# Decoupling the two spins with squares of Cholesky vectors: one S–H σ bond and one S–O σ bond of hydrogen thioperoxide

Hydrogen thioperoxide (H₂OS, SMILES OS). Bond lengths in Å: O–S 1.66; S–H4 1.35. We keep 4 electrons in 4 localized RHF/6-31G* orbitals, and freeze the other 22. Filled in the mean field: 1 = σ(O–S), 2 = σ(S–H4). Empty: 3 = σ*(S–H4), 4 = σ*(O–S). The exchange integrals (pq|pq) listed below are rounded up, to keep the repulsion positive.

H = Σ h_pq E_pq + ½ Σ (pq|rs) (E_pq E_rs − δ_qr E_ps), where E_pq = a†_p↑ a_q↑ + a†_p↓ a_q↓. It is defined by these rounded integrals, in millihartree, with h_pq = h_qp and (pq|rs) = (qp|rs) = (rs|pq). Any others are zero.
h11 = −2307, h22 = −2034, h33 = −1265, h44 = −1420, h12 = −118, h13 = −29, h14 = −18, h23 = −78, h24 = 64, h34 = 50
(11|11) = 750, (11|22) = 339, (11|33) = 342, (11|44) = 567, (22|22) = 638, (22|33) = 548, (22|44) = 361, (33|33) = 523, (33|44) = 358, (44|44) = 507
(12|12) = 10, (13|13) = 12, (14|14) = 148, (23|23) = 134, (24|24) = 19, (34|34) = 21
(11|12) = 23, (11|13) = −13, (11|14) = 121, (11|23) = 60, (11|24) = −27, (11|34) = −41, (22|12) = 1, (22|13) = 26, (22|14) = −57, (22|23) = −37, (22|24) = −12, (22|34) = −6, (33|12) = −1, (33|13) = 20, (33|14) = −49, (33|23) = −49, (33|24) = −8, (44|12) = 11, (44|13) = −9, (44|14) = 48, (44|23) = 67, (44|24) = −9, (44|34) = −16
(12|13) = 6, (12|14) = −2, (12|23) = 11, (12|24) = −11, (12|34) = −10, (13|14) = −21, (13|23) = −5, (13|24) = −9, (13|34) = −8, (14|23) = −20, (14|24) = −4, (14|34) = −17, (23|34) = −2, (24|34) = 16

Proved bounds are rounded outwards, and the gaps between them come from the printed numbers. Means, estimates and other approximate numbers below are rounded one at a time, so a list of them can miss its exact total in the last digit, and one that shows as zero may just be small. The bounds and gains that are used to compare choices come from unrounded coefficients, so a proof with rounded ones can differ from them. Choices that are combined are tuned again together, so their gains do not simply add.

The aim is to bound the lowest energy E of 4 electrons from below. Every level has a state with two electrons of each spin. One spin then has 6 states, against 36 for both together. So the plan is to pay for the repulsion between opposite spins with squares, and to solve what is left for each spin exactly.

## A trial state

H is small enough to diagonalize numerically, so we use the ground state and its energy to choose a short trial state, allowing up to seven configurations and 26 determinants in all. For an upper bound, mix these configurations, where |02↑↓⟩ means a†_2↑ a†_2↓ a†_3↑ a†_4↓ acting on the vacuum, and so on:
φ1 = |2200⟩
φ2 = |0202⟩
φ3 = |2020⟩
φ4 = |↑↑↓↓⟩ − 2|↑↓↑↓⟩ + |↑↓↓↑⟩ + |↓↑↑↓⟩ − 2|↓↑↓↑⟩ + |↓↓↑↑⟩
φ5 = |02↑↓⟩ − |02↓↑⟩
φ6 = |0022⟩
φ7 = |↑↓20⟩ − |↓↑20⟩
The determinant |2200⟩ has the energy −2·2307 − 2·2034 + 750 + 638 + 4·339 − 2·10 = −5958. By the Slater–Condon rules, the lower triangle of ⟨φi|H + 5958|φj⟩ is
φ1: 0
φ2: 148, 1601
φ3: 134, 0, 1431
φ4: −120, −60, −60, 18870
φ5: −42, 44, 0, 612, 3774
φ6: 0, 134, 148, −120, 0, 3008
φ7: 10, 0, −184, −18, 0, −8, 3186
Take ψ = 200 φ1 − 18 φ2 − 19 φ3 + φ4 + 2 φ5 + 2 φ6 − 2 φ7. Then ⟨ψ|H + 5958|ψ⟩ = −1111047 and ⟨ψ|ψ⟩ = 40717, so E ≤ −5958 − 1111047/40717 ≤ −5985.2.

## The repulsion between the spins

For one spin, let δn1 be the occupation of orbital 1 less its value in φ1, let T12 = a†_1 a_2 + a†_2 a_1, and so on, and let X_pq be δn_p for p = q and T_pq for p < q. Then
H = −2066 + H↑ + H↓ + C, with C = Σ (pq|rs) X_pq↑ X_rs↓.
Here H↑ has all the terms that act only on up electrons, along with the mean field of the down electrons in φ1, and likewise H↓. Eliminate δn4, since the δn add up to zero, and factorize C by Cholesky's method, each time taking the largest remaining diagonal element among the T that excite φ1. With the vectors rounded, and their weights lowered to keep the rest positive,
C = 146 L1↑ L1↓ + 130 L2↑ L2↓ + 18 L3↑ L3↓ + 3 L4↑ L4↓ + C′
L1 = T14 + 0.49 δn1 − 0.71 δn2 − 0.66 δn3 − 0.01 T12 − 0.14 T13 − 0.14 T23 − 0.03 T24 − 0.11 T34
L2 = T23 + 0.02 δn1 − 0.9 δn2 − 0.99 δn3 + 0.08 T12 − 0.06 T13 − 0.03 T34
L3 = T24 − 0.84 δn1 − 0.32 δn2 − 0.1 δn3 − 0.59 T12 − 0.51 T13 + 0.02 T14 − 0.03 T23 + 0.82 T34
L4 = T13 − 0.39 δn1 + 2.64 δn2 + 1.72 δn3 + 0.25 T12 − 0.09 T14 − 0.08 T23 − 0.11 T24 − 0.74 T34
Exact elimination shows that the matrix of C′ is positive too, so C′ is a sum of more such terms.

## The plain squares

The square (L↑ + L↓)² shows that L↑ L↓ ≥ −½ L↑² − ½ L↓². Using this for every term cancels the repulsion within each spin too, and leaves each spin the one-electron operator
F = −2102.5 − 589 δn1 − 480.5 δn2 + 170 δn3 + 88.5 δn4 − 77.5 T12 − 3.5 T13 + 35 T14 − 1.5 T24 − 25.5 T34
Its lowest eigenvalue, rounded down and checked in exact arithmetic, gives Onsager's bound, E ≥ −2066 − 2·2104.4 = −6274.8, which is about 289.6 below the upper bound. In φ1, each T_ia from a filled to an empty orbital has ⟨T_ia²⟩ = 1, so these squares have the mean Σ (ia|ia) = 12 + 148 + 134 + 19 = 313.

## Squares that nearly vanish

Let A be the anti-Hermitian partner of L, with a†_i a_a − a†_a a_i in place of each such T_ia, and no other terms. Then L + A annihilates φ1. For any w > 0 and any y,
w |L↑ + y A↑ + L↓/4w|² = ½ L↑ L↓ + w |L↑ + y A↑|² + L↓²/16w,
where |B|² = B†B, and the same square with the spins exchanged pays for the other half. The plain square has w = ¼ and y = 0. With y near 1, a larger w lowers φ1 less, but lowers the state that L excites more. Suppose that L has the weight K, and that the state excited by its first T lies Δ above φ1 in F. If nothing else mattered, the best values would be w = √(Δ² + K²)/4K and y = Δ/√(Δ² + K²), and would raise the bound by K + Δ − √(Δ² + K²).

That estimate takes each vector alone, and ignores all other states and terms. The last column is what each really adds to those above it, with every w and y tuned (computed, not proved).

| vector | K | Δ | estimated w | estimated gain | computed gain |
| --- | --- | --- | --- | --- | --- |
| L1 | 146 | 677.5 | 1.2 | 130.4 | 134.8 |
| L2 | 130 | 650.5 | 1.3 | 117.1 | 109.6 |
| L3 | 18 | 569 | 7.9 | 17.7 | 22.0 |
| L4 | 3 | 759 | 63.3 | 3.0 | 2.6 |

Treat L1, L2, L3 and L4, and keep the plain squares for the rest. Each spin is then left with the matrix F − Σ K (w |L + y A|² + L²/16w − ½ L²). Rounding can spoil the best w and y, so for a proof we tune them three times, with different safety margins, and keep the best rounded set.
Tuning gives (w, y) = (0.85, 0.99) for L1, (w, y) = (1.07, 0.97) for L2, (w, y) = (1.38, 1.11) for L3 and (w, y) = (0.83, 1.07) for L4. With one spin's occupations written in a row, the diagonal elements of its matrix are then about
1100: −1969, 1010: −1902, 0110: −1580, 1001: −1758, 0101: −1842, 0011: −1876
Its lowest eigenvector has a weight of about 0.97 on the mean field, and its lowest eigenvalue is at least −1969.9. So E ≥ −2066 − 2·1969.9 = −6005.8.

The lower bound is at most 20.6 below the upper bound. Evaluating each nonnegative part in ψ shows where that slack lies.

| part | slack |
| --- | --- |
| the squares for L1 | 4.1 |
| the squares for L2 | 0.8 |
| the squares for L3 | 3.5 |
| the squares for L4 | 0.6 |
| the plain squares for the rest of C | 6.8 |
| each spin's matrix, above its lowest eigenvalue | 4.7 |
| rounding of the total and of the rows above | 0.1 |

We also tried measuring each X in the squares from a new centre, found by a numerical search. A proof with the new centres raises the bound by only about 2.6, so keep the simpler one.

## Result

So −6005.8 ≤ E ≤ −5985.2 is proved for this Hamiltonian. The window is 20.6 millihartree wide, against the 27.2 by which the upper bound lies below the mean-field determinant. Diagonalizing in floating point gives E ≈ −5985.9, which isn't part of the proof.

# The same method for one S–H σ bond and one S–O σ bond of hydrogen thioperoxide with its S–H4 bond stretched to 2.20 Å

Hydrogen thioperoxide (H₂OS, SMILES OS), with its S–H4 bond stretched from 1.35 to 2.20 Å. Bond lengths in Å: O–S 1.66. We keep 4 electrons in 4 localized RHF/6-31G* orbitals, and freeze the other 22. Filled in the mean field: 1 = σ(O–S), 2 = σ(S–H4). Empty: 3 = σ*(S–H4), 4 = σ*(O–S). The exchange integrals (pq|pq) listed below are rounded up, to keep the repulsion positive.

H = Σ h_pq E_pq + ½ Σ (pq|rs) (E_pq E_rs − δ_qr E_ps), where E_pq = a†_p↑ a_q↑ + a†_p↓ a_q↓. It is defined by these rounded integrals, in millihartree, with h_pq = h_qp and (pq|rs) = (qp|rs) = (rs|pq). Any others are zero.
h11 = −2230, h22 = −1428, h33 = −1251, h44 = −1322, h12 = −52, h14 = −50, h23 = −131, h24 = 26, h34 = 28
(11|11) = 754, (11|22) = 287, (11|33) = 306, (11|44) = 569, (22|22) = 424, (22|33) = 417, (22|44) = 301, (33|33) = 437, (33|44) = 317, (44|44) = 508
(12|12) = 7, (13|13) = 8, (14|14) = 148, (23|23) = 149, (24|24) = 12, (34|34) = 16
(11|12) = 10, (11|13) = −16, (11|14) = 122, (11|23) = 84, (11|24) = −10, (11|34) = −25, (22|12) = 3, (22|13) = 11, (22|14) = −40, (22|23) = −31, (22|24) = −7, (22|34) = −3, (33|12) = 1, (33|13) = 9, (33|14) = −33, (33|23) = −44, (33|24) = −6, (44|12) = 6, (44|13) = −10, (44|14) = 48, (44|23) = 92, (44|24) = −2, (44|34) = −11
(12|13) = 5, (12|14) = −2, (12|23) = 7, (12|24) = −7, (12|34) = −8, (13|14) = −14, (13|23) = −3, (13|24) = −7, (13|34) = −5, (14|23) = −24, (14|24) = −3, (14|34) = −11, (23|24) = 2, (23|34) = −3, (24|34) = 12

The aim is to bound the lowest energy E of 4 electrons from below. Every level has a state with two electrons of each spin. One spin then has 6 states, against 36 for both together.

## A trial state

H is small enough to diagonalize numerically, so we use the ground state and its energy to choose a short trial state, allowing up to seven configurations and 26 determinants in all. For an upper bound, mix these configurations, where |↑↓20⟩ means a†_1↑ a†_2↓ a†_3↑ a†_3↓ acting on the vacuum, and so on:
φ1 = |2200⟩
φ2 = |2020⟩
φ3 = |0202⟩
φ4 = |0022⟩
φ5 = |↑↓↑↓⟩ − |↑↓↓↑⟩ − |↓↑↑↓⟩ + |↓↑↓↑⟩
φ6 = |↑↓20⟩ − |↓↑20⟩
φ7 = |02↑↓⟩ − |02↓↑⟩
The determinant |2200⟩ has the energy −2·2230 − 2·1428 + 754 + 424 + 4·287 − 2·7 = −5004. By the Slater–Condon rules, the lower triangle of ⟨φi|H + 5004|φj⟩ is
φ1: 0
φ2: 149, 441
φ3: 148, 0, 1616
φ4: 0, 148, 149, 2039
φ5: 62, 16, 16, 62, 3338
φ6: 6, −74, 0, −6, 24, 1728
φ7: −28, 0, 18, −4, −156, 16, 3214
Take ψ = 100 φ1 − 31 φ2 − 9 φ3 + 3 φ4 − 2 φ5 − 2 φ6 + φ7. Then ⟨ψ|H + 5004|ψ⟩ = −668932 and ⟨ψ|ψ⟩ = 11077, so E ≤ −5004 − 668932/11077 ≤ −5064.3.

## The repulsion between the spins

For one spin, let δn1 be the occupation of orbital 1 less its value in φ1, let T12 = a†_1 a_2 + a†_2 a_1, and so on, and let X_pq be δn_p for p = q and T_pq for p < q. Then
H = −1752 + H↑ + H↓ + C, with C = Σ (pq|rs) X_pq↑ X_rs↓.
Eliminate δn4, since the δn add up to zero, and factorize C by Cholesky's method, each time taking the largest remaining diagonal element among the T that excite φ1. With the vectors rounded, and their weights lowered to keep the rest positive,
C = 147 L1↑ L1↓ + 143 L2↑ L2↓ + 11 L3↑ L3↓ + 2 L4↑ L4↓ + C′
L1 = T23 − 0.05 δn1 − 0.83 δn2 − 0.91 δn3 + 0.05 T12 − 0.02 T13 − 0.16 T14 + 0.01 T24 − 0.02 T34
L2 = T14 + 0.5 δn1 − 0.75 δn2 − 0.71 δn3 − 0.01 T12 − 0.1 T13 − 0.02 T24 − 0.08 T34
L3 = T24 − 0.54 δn1 − 0.5 δn2 − 0.39 δn3 − 0.6 T12 − 0.61 T13 + 0.01 T14 + 0.04 T23 + 0.99 T34
L4 = T13 − 1.08 δn1 + 1.85 δn2 + 1.47 δn3 + 0.4 T12 − 0.04 T14 + 0.09 T23 − 0.23 T24 + 0.18 T34
Exact elimination shows that the matrix of C′ is positive too, so C′ is a sum of more such terms.

## The plain squares

The square (L↑ + L↓)² shows that L↑ L↓ ≥ −½ L↑² − ½ L↓². Using this for every term cancels the repulsion within each spin too, and leaves each spin the one-electron operator
F = −1784.5 − 606.5 δn1 − 302 δn2 − 110 δn3 + 76 δn4 − 29.5 T12 − 4.5 T13 + 35 T14 + 4 T23 − T24 − 16.5 T34
Its lowest eigenvalue, rounded down and checked in exact arithmetic, gives Onsager's bound, E ≥ −1752 − 2·1786.5 = −5325, which is about 260.7 below the upper bound. In φ1, each T_ia from a filled to an empty orbital has ⟨T_ia²⟩ = 1, so these squares have the mean Σ (ia|ia) = 8 + 148 + 149 + 12 = 317.

## Squares that nearly vanish

The last column is what each really adds to those above it, with every w and y tuned (computed, not proved).

| vector | K | Δ | estimated w | estimated gain | computed gain |
| --- | --- | --- | --- | --- | --- |
| L1 | 147 | 192 | 0.4 | 97.2 | 97.8 |
| L2 | 143 | 682.5 | 1.2 | 128.2 | 128.1 |
| L3 | 11 | 378 | 8.6 | 10.8 | 7.6 |
| L4 | 2 | 496.5 | 62.1 | 2.0 | 2.8 |

Treat L1, L2, L3 and L4, and keep the plain squares for the rest.
Tuning gives (w, y) = (0.39, 0.74) for L1, (w, y) = (1.07, 1) for L2, (w, y) = (0.54, 0.99) for L3 and (w, y) = (1.39, 1.37) for L4. With one spin's occupations written in a row, the diagonal elements of its matrix are then about
1100: −1667, 1010: −1656, 0110: −1464, 1001: −1490, 0101: −1636, 0011: −1654
Its lowest eigenvector has a weight of about 0.87 on the mean field, and its lowest eigenvalue is at least −1668.4. So E ≥ −1752 − 2·1668.4 = −5088.8.

The lower bound is at most 24.5 below the upper bound.

| part | slack |
| --- | --- |
| the squares for L1 | 1.9 |
| the squares for L2 | 2.9 |
| the squares for L3 | 4.2 |
| the squares for L4 | 1.3 |
| the plain squares for the rest of C | 9.5 |
| each spin's matrix, above its lowest eigenvalue | 4.6 |
| rounding of the total and of the rows above | 0.1 |

We also tried measuring each X in the squares from a new centre, found by a numerical search. A proof with the new centres raises the bound by only about 2.6, so keep the simpler one.

## Result

So −5088.8 ≤ E ≤ −5064.3 is proved for this Hamiltonian. The window is 24.5 millihartree wide, against the 60.3 by which the upper bound lies below the mean-field determinant. Diagonalizing in floating point gives E ≈ −5065.0, which isn't part of the proof.

# The same method for one S–H σ bond and one S–O σ bond of hydrogen thioperoxide with its S–H4 bond stretched to 3.20 Å

Hydrogen thioperoxide (H₂OS, SMILES OS), with its S–H4 bond stretched from 1.35 to 3.20 Å. Bond lengths in Å: O–S 1.66. We keep 4 electrons in 4 localized RHF/6-31G* orbitals, and freeze the other 22. Filled in the mean field: 1 = σ(O–S), 2 = σ(S–H4). Empty: 3 = σ*(S–H4), 4 = σ*(O–S). The exchange integrals (pq|pq) listed below are rounded up, to keep the repulsion positive.

H = Σ h_pq E_pq + ½ Σ (pq|rs) (E_pq E_rs − δ_qr E_ps), where E_pq = a†_p↑ a_q↑ + a†_p↓ a_q↓. It is defined by these rounded integrals, in millihartree, with h_pq = h_qp and (pq|rs) = (qp|rs) = (rs|pq). Any others are zero.
h11 = −2192, h22 = −1183, h33 = −1168, h44 = −1271, h12 = −20, h13 = 4, h14 = −64, h23 = −172, h24 = 9, h34 = 13
(11|11) = 760, (11|22) = 256, (11|33) = 283, (11|44) = 570, (22|22) = 345, (22|33) = 354, (22|44) = 269, (33|33) = 377, (33|44) = 290, (44|44) = 507
(12|12) = 6, (13|13) = 7, (14|14) = 149, (23|23) = 169, (24|24) = 11, (34|34) = 14
(11|12) = 4, (11|13) = −9, (11|14) = 125, (11|23) = 102, (11|24) = −3, (11|34) = −12, (22|12) = 2, (22|13) = 4, (22|14) = −34, (22|23) = −28, (22|24) = −3, (22|34) = −1, (33|12) = 1, (33|13) = 3, (33|14) = −22, (33|23) = −41, (33|24) = −3, (33|34) = −1, (44|12) = 3, (44|13) = −5, (44|14) = 47, (44|23) = 113, (44|34) = −5
(12|13) = 4, (12|14) = −1, (12|23) = 3, (12|24) = −7, (12|34) = −7, (13|14) = −7, (13|23) = −1, (13|24) = −6, (13|34) = −4, (14|23) = −26, (14|24) = −1, (14|34) = −5, (23|24) = 2, (23|34) = −2, (24|34) = 11

The aim is to bound the lowest energy E of 4 electrons from below. Every level has a state with two electrons of each spin. One spin then has 6 states, against 36 for both together.

## A trial state

H is small enough to diagonalize numerically, so we use the ground state and its energy to choose a short trial state, allowing up to seven configurations and 26 determinants in all. For an upper bound, mix these configurations, where |↑02↓⟩ means a†_1↑ a†_3↑ a†_3↓ a†_4↓ acting on the vacuum, and so on:
φ1 = |2200⟩
φ2 = |2020⟩
φ3 = |0202⟩
φ4 = |0022⟩
φ5 = |↑↓↑↓⟩ − |↑↓↓↑⟩ − |↓↑↑↓⟩ + |↓↑↓↑⟩
φ6 = |↑02↓⟩ − |↓02↑⟩
φ7 = |2↑↓0⟩ − |2↓↑0⟩
The determinant |2200⟩ has the energy −2·2192 − 2·1183 + 760 + 345 + 4·256 − 2·6 = −4633. By the Slater–Condon rules, the lower triangle of ⟨φi|H + 4633|φj⟩ is
φ1: 0
φ2: 169, 168
φ3: 149, 0, 1631
φ4: 0, 149, 169, 1771
φ5: 64, 24, 24, 64, 2772
φ6: 0, 42, 0, −114, 32, 2110
φ7: 0, −26, 0, 0, −30, −92, 492
Take ψ = 100 φ1 − 62 φ2 − 9 φ3 + 6 φ4 − 2 φ5 + φ6 − 2 φ7. Then ⟨ψ|H + 4633|ψ⟩ = −1669427 and ⟨ψ|ψ⟩ = 13987, so E ≤ −4633 − 1669427/13987 ≤ −4752.3.

## The repulsion between the spins

For one spin, let δn1 be the occupation of orbital 1 less its value in φ1, let T12 = a†_1 a_2 + a†_2 a_1, and so on, and let X_pq be δn_p for p = q and T_pq for p < q. Then
H = −1617 + H↑ + H↓ + C, with C = Σ (pq|rs) X_pq↑ X_rs↓.
Eliminate δn4, since the δn add up to zero, and factorize C by Cholesky's method, each time taking the largest remaining diagonal element among the T that excite φ1. With the vectors rounded, and their weights lowered to keep the rest positive,
C = 167 L1↑ L1↓ + 144 L2↑ L2↓ + 10 L3↑ L3↓ + 3 L4↑ L4↓ + C′
L1 = T23 − 0.07 δn1 − 0.83 δn2 − 0.91 δn3 + 0.02 T12 − 0.01 T13 − 0.15 T14 + 0.01 T24 − 0.01 T34
L2 = T14 + 0.52 δn1 − 0.7 δn2 − 0.63 δn3 − 0.05 T13 − 0.01 T23 − 0.01 T24 − 0.04 T34
L3 = T24 − 0.19 δn1 − 0.24 δn2 − 0.22 δn3 − 0.64 T12 − 0.55 T13 + 0.06 T14 + 0.03 T23 + T34
L4 = T13 − 0.39 δn1 + 0.35 δn2 + 0.2 δn3 + 0.14 T12 + 0.08 T14 + 0.21 T23 − 0.15 T24 + 0.33 T34
Exact elimination shows that the matrix of C′ is positive too, so C′ is a sum of more such terms.

## The plain squares

The square (L↑ + L↓)² shows that L↑ L↓ ≥ −½ L↑² − ½ L↓². Using this for every term cancels the repulsion within each spin too, and leaves each spin the one-electron operator
F = −1676 − 621 δn1 − 246.5 δn2 − 177.5 δn3 + 66.5 δn4 − 10 T12 − 2 T13 + 37.5 T14 + 3 T23 − 7.5 T34
Its lowest eigenvalue, rounded down and checked in exact arithmetic, gives Onsager's bound, E ≥ −1617 − 2·1678.2 = −4973.4, which is about 221.1 below the upper bound. In φ1, each T_ia from a filled to an empty orbital has ⟨T_ia²⟩ = 1, so these squares have the mean Σ (ia|ia) = 7 + 149 + 169 + 11 = 336.

## Squares that nearly vanish

The last column is what each really adds to those above it, with every w and y tuned (computed, not proved).

| vector | K | Δ | estimated w | estimated gain | computed gain |
| --- | --- | --- | --- | --- | --- |
| L1 | 167 | 69 | 0.3 | 55.3 | 53.4 |
| L2 | 144 | 687.5 | 1.2 | 129.1 | 131.2 |
| L3 | 10 | 313 | 7.8 | 9.8 | 1.8 |
| L4 | 3 | 443.5 | 37.0 | 3.0 | 2.1 |

Treat L1, L2, L3 and L4, and keep the plain squares for the rest.
Tuning gives (w, y) = (0.26, 0.35) for L1, (w, y) = (1.11, 0.98) for L2, (w, y) = (0.33, 0.53) for L3 and (w, y) = (1.04, 1.06) for L4. With one spin's occupations written in a row, the diagonal elements of its matrix are then about
1100: −1582, 1010: −1580, 0110: −1373, 1001: −1414, 0101: −1554, 0011: −1559
Its lowest eigenvector has a weight of about 0.72 on the mean field, and its lowest eigenvalue is at least −1584.1. So E ≥ −1617 − 2·1584.1 = −4785.2.

The lower bound is at most 32.9 below the upper bound.

| part | slack |
| --- | --- |
| the squares for L1 | 3.3 |
| the squares for L2 | 2.7 |
| the squares for L3 | 8.2 |
| the squares for L4 | 0.9 |
| the plain squares for the rest of C | 11.9 |
| each spin's matrix, above its lowest eigenvalue | 5.8 |
| rounding of the total and of the rows above | 0.1 |

## Recentring

Each spin can now move away from the mean field without paying for the repulsion between the two spins' displacements. To make it pay, measure each X from a new centre x. Then
C = Σ (pq|rs) [(X↑ − x)_pq (X↓ − x)_rs + x_pq (X↑ + X↓ − x)_rs].
Treat the first term as before, with the same A, and give each spin its own linear term and half of the constant. The best centres are the means of the X in the lowest state, or mixture of states, that results.

In the present eigenvector, the largest means are about −0.27 for δn2, 0.27 for δn3 and −0.87 for T23. A numerical search leads to the centres −0.01 for δn1, −0.32 for δn2, 0.32 for δn3, 0.01 for δn4, 0.02 for T12, −0.02 for T14, 0.01 for T23 and 0.01 for T34.
Tuning gives (w, y) = (0.27, 0.37) for L1, (w, y) = (1.04, 0.99) for L2, (w, y) = (0.46, 1.01) for L3 and (w, y) = (0.91, 0.92) for L4. With one spin's occupations written in a row, the diagonal elements of its matrix are then about
1100: −1580, 1010: −1579, 0110: −1356, 1001: −1416, 0101: −1516, 0011: −1529
Its lowest eigenvector has a weight of about 0.99 on the mean field, and its lowest eigenvalue is at least −1580.6. So E ≥ −1617 − 2·1580.6 = −4778.2.

The lower bound is at most 25.9 below the upper bound.

| part | slack |
| --- | --- |
| the squares for L1 | 2.4 |
| the squares for L2 | 3.0 |
| the squares for L3 | 6.5 |
| the squares for L4 | 0.8 |
| the plain squares for the rest of C | 10.1 |
| each spin's matrix, above its lowest eigenvalue | 2.9 |
| rounding of the total and of the rows above | 0.2 |

## Result

So −4778.2 ≤ E ≤ −4752.3 is proved for this Hamiltonian. The window is 25.9 millihartree wide, against the 119.3 by which the upper bound lies below the mean-field determinant. Diagonalizing in floating point gives E ≈ −4752.9, which isn't part of the proof.